Testing second-order perturbation theory for a sextic potential in three dimensions

A particle in three dimensions has H = −∇² + V with V = r⁶/80 + r⁴/5 + r² (ħ²/2m = 1). E₀ is its lowest energy with angular momentum ℓ = 2. Let C be the energy through second order in P = r⁶/80 + r⁴/5. First order is too high and the second-order term is negative, which suggests E₀ ≥ C. Prove or refute this.

Bounds are rounded outwards (lower ones down, upper ones up), and in the proof C is rounded towards E₀. Gaps and percentages come from the rounded numbers as printed.

Writing ψ = r²Yf(r), with Y a spherical harmonic, makes f a radial function in 7 dimensions, with ∇²f = f″ + 6f′/r and weight r⁶.

Without P the state is φ = e^(−r²/2), at energy 7. Averaging over the normalized φ², ⟨rⁿ⁺²⟩/⟨rⁿ⟩ = (n + 7)/2, so ⟨r²⟩ = 7/2, ⟨r⁴⟩ = 63/4, ⟨r⁶⟩ = 693/8, ⟨r⁸⟩ = 9009/16, ⟨r¹⁰⟩ = 135135/32 and ⟨r¹²⟩ = 2297295/64. Then the first order is ⟨r⁶/80 + r⁴/5⟩ = 693/640 + 63/20 = 2709/640. The correction gφ solves −∇²g + 2rg′ = −r⁶/80 − r⁴/5 + 2709/640, and matching powers gives g = −r⁶/960 − 43r⁴/1280 − 387r²/1280. The second order is
  ⟨g(P − 2709/640)⟩ = ⟨−r¹²/76800 − 193r¹⁰/307200 − 43r⁸/4096 − 11481r⁶/204800 + 116487r⁴/819200 + 1048383r²/819200⟩ = −153153/327680 − 1738737/655360 − 387387/65536 − 7956333/1638400 + 7338681/3276800 + 7338681/1638400 = −5872797/819200
so C = 7 + 2709/640 − 5872797/819200 < 4.064.

For real W(r), integrating ‖f′ + Wf‖² by parts gives H = A†A + U, with A = d/dr + W and U = V + div W − W², where div W = W′ + 6W/r (it is enough to treat f that vanish near r = 0). As A†A ≥ 0, E₀ ≥ inf U, and a number lies under U if the difference can be written with no negative term. With W = ar, U = r⁶/80 + r⁴/5 + (1 − a²)r² + 7a, and inf U is largest near a = 1.47. For W = 3r/2,
  div W = 21/2 and W² = 9r²/4
  U = r⁶/80 + r⁴/5 − 5r²/4 + 21/2
  U − 44/5 = r⁶/80 + r⁴/5 − 5r²/4 + 17/10 = (1/80)r²(r² − 3)² + (11/40)(r² − 109/44)² + 87/7040 ≥ 0
so E₀ ≥ 44/5 = 8.8. That exceeds C, so the claim is true here.

Upper bound. The mean energy of any trial state is at least E₀. The state f = e^(−ar²/2) has ⟨rⁿ⁺²⟩/⟨rⁿ⟩ = (n + 7)/(2a), and kinetic energy 7a/2. So ⟨H⟩ = 7a/2 + 693/(640a³) + 63/(20a²) + 7/(2a), which has a minimum near a = 1.58, and a = 8/5 gives E₀ ≤ 28/5 + 17325/65536 + 315/256 + 35/16 < 9.283.

So 8.800 ≤ E₀ ≤ 9.283, a gap of 5.2% of the height above the bottom of the well. Numerically (uncertified) E₀ ≈ 9.2477. On the same scale the lower bound misses it by 4.8%, and the upper by 0.38%. C ≈ 4.0639 lies below the numerical E₀ by 56% of that scale.